Rotational levels of ³⁹K⁶³Cu up to J = 80

For the ¹Σ⁺ state of ³⁹K⁶³Cu, let ρ = r/(2.959 Å) > 0 be the scaled bond length and z = 1 − 1/ρ. At rotational quantum number J, in cm⁻¹,

H_J = 0.08001(−d²/dρ² + J(J + 1)/ρ²) + V, V = 69300z² − 30000z³ − 68000z⁴ + 21000z⁵ + 1300000z⁶.

The constant B = 0.08001 belongs to the reduced mass 24.064 u. V was fitted to CCSD(T)/def2-TZVPP energies from 2.59 to 3.46 Å (rms error 0.3 cm⁻¹ about its unrounded minimum) and made to keep a single well outside that range; the rounded numbers define H_J.

Bound the lowest eigenvalue E(J) for J ≤ 80, and the rotational constant B₀ = 0.08001⟨1/ρ²⟩ of the J = 0 state. All claims are about this model, not about experiment.

Bounds, including the coefficients of linear ones, the range of B₀'s percentage change and any figure marked "at least", are rounded outwards (lower ones down, upper ones up). Gaps and percentages come from the printed numbers.

By Sturm's theorem V ≥ 62670z² for all z < 1. The right side is Kratzer's potential, 62670/ρ² − 125340/ρ + 62670. Its 1/ρ² term joins the centrifugal one, leaving a Coulomb problem at any J. With g = 62670/0.08001 = 783277.090 and n = ½ + √(g + (J + ½)²),

E(J) ≥ 62670·(1 − g/n²).

At J = 0, n = 885.529570 and E ≥ 70.7; at J = 80, n = 889.182925 and E ≥ 584.1. The curve 62600z², also under V and with its own g = 782402.200, gives a lower bound β on the next level when n is raised by 1.

Trial functions ρ^p exp(−bρ) have rational moments. For J = 0 take p = 931.3 and b = 930, so that (1862.6 − k)⟨zᵏ⁺¹⟩ = (2.6 − 2k)⟨zᵏ⟩ + k⟨zᵏ⁻¹⟩ and ⟨z⟩ = 0.00140, ⟨z²⟩ = 0.0005376222, ⟨z³⟩ = 1.096×10⁻⁶, ⟨z⁴⟩ = 8.653×10⁻⁷, ⟨z⁵⟩ = −1.55×10⁻¹⁰ and ⟨z⁶⟩ = 2.33×10⁻⁹. The kinetic energy is 0.08001·930²/1861.6 = 37.17267 and ⟨V⟩ = 37.25722 − 0.03288 − 0.05884 − 3×10⁻⁶ + 0.00303. The sum ε, rounded up below, is an upper bound, and with the variance σ² Temple's lower bound is ε − σ²/(β − ε).

J | Kratzer's bound | p | b | ε | σ² | β | Temple's bound
0 | 70.7 | 931.3 | 930 | 74.3412 | 0.838 | 211.7 | 74.3350
20 | 104.3 | 929.8 | 928 | 107.8515 | 0.836 | 245.2 | 107.8453
40 | 201.4 | 929.1 | 926 | 205.0064 | 0.852 | 342 | 205.0001
60 | 361.7 | 929.25 | 924 | 365.2668 | 0.858 | 501.7 | 365.2605
80 | 584.1 | 928.26 | 920 | 587.7449 | 0.893 | 723.3 | 587.7382

At J = 80 the gap between the bounds, relative to the rotational energy 513.4, is 0.71% with Kratzer's curve (200 ms) and 0.0013% with Temple's (60 ms, given β). Mixing in the powers ρ^(p−2) to ρ^(p+2) gives [587.742805, 587.742806], or 1.9×10⁻⁷% (5 ms, given β, p and b), and with ρ^(p−4) to ρ^(p+4) the gap is 1.9×10⁻⁷% (7 ms). Those nine functions give 74.339195 ≤ E(0) ≤ 74.339196, 107.849543 ≤ E(20) ≤ 107.849544, 205.004451 ≤ E(40) ≤ 205.004452, 365.264843 ≤ E(60) ≤ 365.264844 and 587.742805 ≤ E(80) ≤ 587.742806.

H_J is linear in λ = J(J + 1), so E is a minimum of linear functions and concave in λ. It lies above the chord from λ = 0 to 6480, and below the line given by the J = 0 trial function, whose ⟨1/ρ²⟩ is 1860²/(1862.6·1861.6). For all 81 values of J at once,

74.339 + 0.0792289λ ≤ E(J) ≤ 74.3412 + 0.0798297λ.

At J = 40 (λ = 1640) this reads 204.274396 ≤ E ≤ 205.261908. The chord loses 0.73 there, against 3.6 for Kratzer's curve.

B₀ is the slope at λ = 0, so it lies between the slopes of the chords on either side. The operator is just as well defined for the unphysical λ = ±¼. Thirteen functions give E ≥ 74.3192388528 at λ = −¼, E ≤ 74.3391951968 at 0 and E ≥ 74.3591515289 at ¼, so 0.079825328 ≤ B₀ ≤ 0.079825376. Zero-point motion thus changes the rotational constant of ³⁹K⁶³Cu by −0.2309% to −0.2307%. Dunham's first-order estimate, with ω = 2√(0.08001·69300) and a₁ = −30000/69300 − 2, is B + 3B²(1 + a₁)/ω = 0.079825219, too low by at least 1.0×10⁻⁷.

Concavity also makes the rigid rotor E(0) + B₀λ an upper bound. Its certified excess, beside the usual centrifugal estimate (0.08001²/69300)λ², is:

J | excess | estimate
20 | [0.016288, 0.016311] | 0.0162950
40 | [0.248280, 0.248362] | 0.2484523
60 | [1.23505, 1.23523] | 1.23742
80 | [3.86451, 3.86483] | 3.8789

At J = 80 the estimate is too high by at least 0.014.

Gaps and ratios use the printed bounds unless stated. Intermediate decimals and uncertified values are each rounded from full precision.